Ground-state bootstrap of three coupled Kerr oscillators with one-photon driving

Bosonic modes a, b and c have, with no cut-off on the number of quanta,
  H = a†²a² − a†a − (a† + a) + b†²b² − b†b − (b† + b) + c†²c² − c†c − (c† + c) + 2(a†b + b†a) + 2(b†c + c†b).
Bound its lowest eigenvalue E₀ on both sides.

Bounds, including derived ones, are rounded outwards (lower ones down, upper ones up). Widths and growth factors come from the printed numbers.

Means are taken in a ground state, averaged over (a, c) → (c, a) and complex conjugation, so they are real. The equations of motion are
  [a, H] = 2a†a² − a + 2b − 1
  [b, H] = 2b†b² + 2a − b + 2c − 1
  [c, H] = 2c†c² + 2b − c − 1
Stationarity, ⟨[O, H]⟩ = 0, gives
  O = a: 2⟨a†a²⟩ − ⟨a⟩ + 2⟨b⟩ − 1 = 0
  O = b: 2⟨b†b²⟩ + 2⟨a⟩ − ⟨b⟩ + 2⟨c⟩ − 1 = 0
  O = a²: 4⟨a†a³⟩ + 4⟨ab⟩ − 2⟨a⟩ = 0
  O = a†b: −2⟨a†b†a²⟩ + 2⟨b†²ab⟩ + 2⟨a†a⟩ + 2⟨c†a⟩ − 2⟨b†b⟩ − ⟨a⟩ + ⟨b⟩ = 0
  O = ab: 2⟨a†a²b⟩ + 2⟨b†ab²⟩ + 2⟨a²⟩ − 2⟨ab⟩ + 2⟨ac⟩ + 2⟨b²⟩ − ⟨a⟩ − ⟨b⟩ = 0
No operator lowers the ground energy, so ⟨O†[H, O]⟩ ≥ 0:
  O = a: −2⟨a†²a²⟩ + ⟨a†a⟩ − 2⟨b†a⟩ + ⟨a⟩ ≥ 0
  O = a†: 2⟨a†²a²⟩ + 3⟨a†a⟩ + 2⟨b†a⟩ − ⟨a⟩ − 1 ≥ 0
  O = b: −2⟨b†²b²⟩ − 2⟨b†a⟩ + ⟨b†b⟩ − 2⟨c†b⟩ + ⟨b⟩ ≥ 0
  O = b†: 2⟨b†²b²⟩ + 2⟨b†a⟩ + 3⟨b†b⟩ + 2⟨c†b⟩ − ⟨b⟩ − 1 ≥ 0
  O = a†a: −2⟨b†a⟩ + ⟨a⟩ ≥ 0
  O = a†b: 2⟨a†²b†a²b⟩ − 2⟨a†b†²ab²⟩ − 2⟨a†b†a²⟩ + 4⟨a†b†ab⟩ − 2⟨a†c†ab⟩ + 2⟨b†²ab⟩ − 2⟨b†²b²⟩ + ⟨a†ab⟩ − ⟨b†ab⟩ − 2⟨b†a⟩ − 2⟨c†b⟩ + ⟨b⟩ ≥ 0

By themselves, squares O†O with O above degree 2 add nothing, since their leading terms can't cancel. They count in the rows that impose both ⟨O†O⟩ ≥ 0 and ⟨O†[H, O]⟩ ≥ 0. The table has the least and greatest ⟨H⟩ that the constraints allow, for all O up to a degree, from exactly checked semidefinite duals. The width between them is relative to 2.75, the best upper bound's gain over the best coherent state, whose energy is about −12.867.

constraints | free moments | lower | upper | width | seconds
squares only | 64 | −15.663 | none | — | 0.1
both, degree 2 | 110 | −15.658 | −4.45 | 4.1 | 0.4
both, degree 3 | 410 | −15.62087 | −15.46 | 0.058 | 36

A trial state with 18 oscillator states a mode gives E₀ ≤ −15.62048. With constraints left out at degree 3, each bound's distance from the opposite end of the best interval, [−15.62087, −15.62048], grows by the factor in brackets:

restriction | lower | upper
O above degree 2 only annihilates | −15.655 (×89) | −7.44 (×51)
O above degree 2 has at most one creation operator | −15.6277 (×19) | −11.18 (×28)
no O above degree 2 mixes modes | −15.632 (×30) | −6.06 (×59)
⟨O†[H, O]⟩ ≥ 0 only to degree 2, stationarity kept | −15.6230 (×6.5) | −11.60 (×25)
⟨O†O⟩ only to degree 2 | −15.646 (×65) | −14.08 (×9.6)

With ⟨H⟩ at most the trial state's energy, the constraints bound other means, beside uncertified values.

mean of | certified at degree 3 | an optimum with squares only
a†a | [2.17480, 2.17548] | 2.17
b†b | [2.41851, 2.41939] | 2.43
a†²a² | [3.4790, 3.4815] | 3.45
a† + a | [2.6186, 2.6206] | 2.57
a†² + a² | [2.3886, 2.3909] | 2.27
a†b + b†a | [−4.4003, −4.3988] | −4.40
a†b† + ab | [−2.6298, −2.6268] | −2.48
a†b†ab | [4.8475, 4.8508] | 4.87

The best coherent state, rounded to a = 1.4, b = −1.4 and c = 1.4, gives E₀ ≤ −12.835. The ratio ⟨a†²a²⟩/⟨a†a⟩² is in [0.7350, 0.7361], so the number distribution is narrower than Poisson's. The variance of a + a† is in [0.870, 0.885], below the vacuum's 1. The covariance of a†a and b†b is negative, in [−0.4159, −0.4089].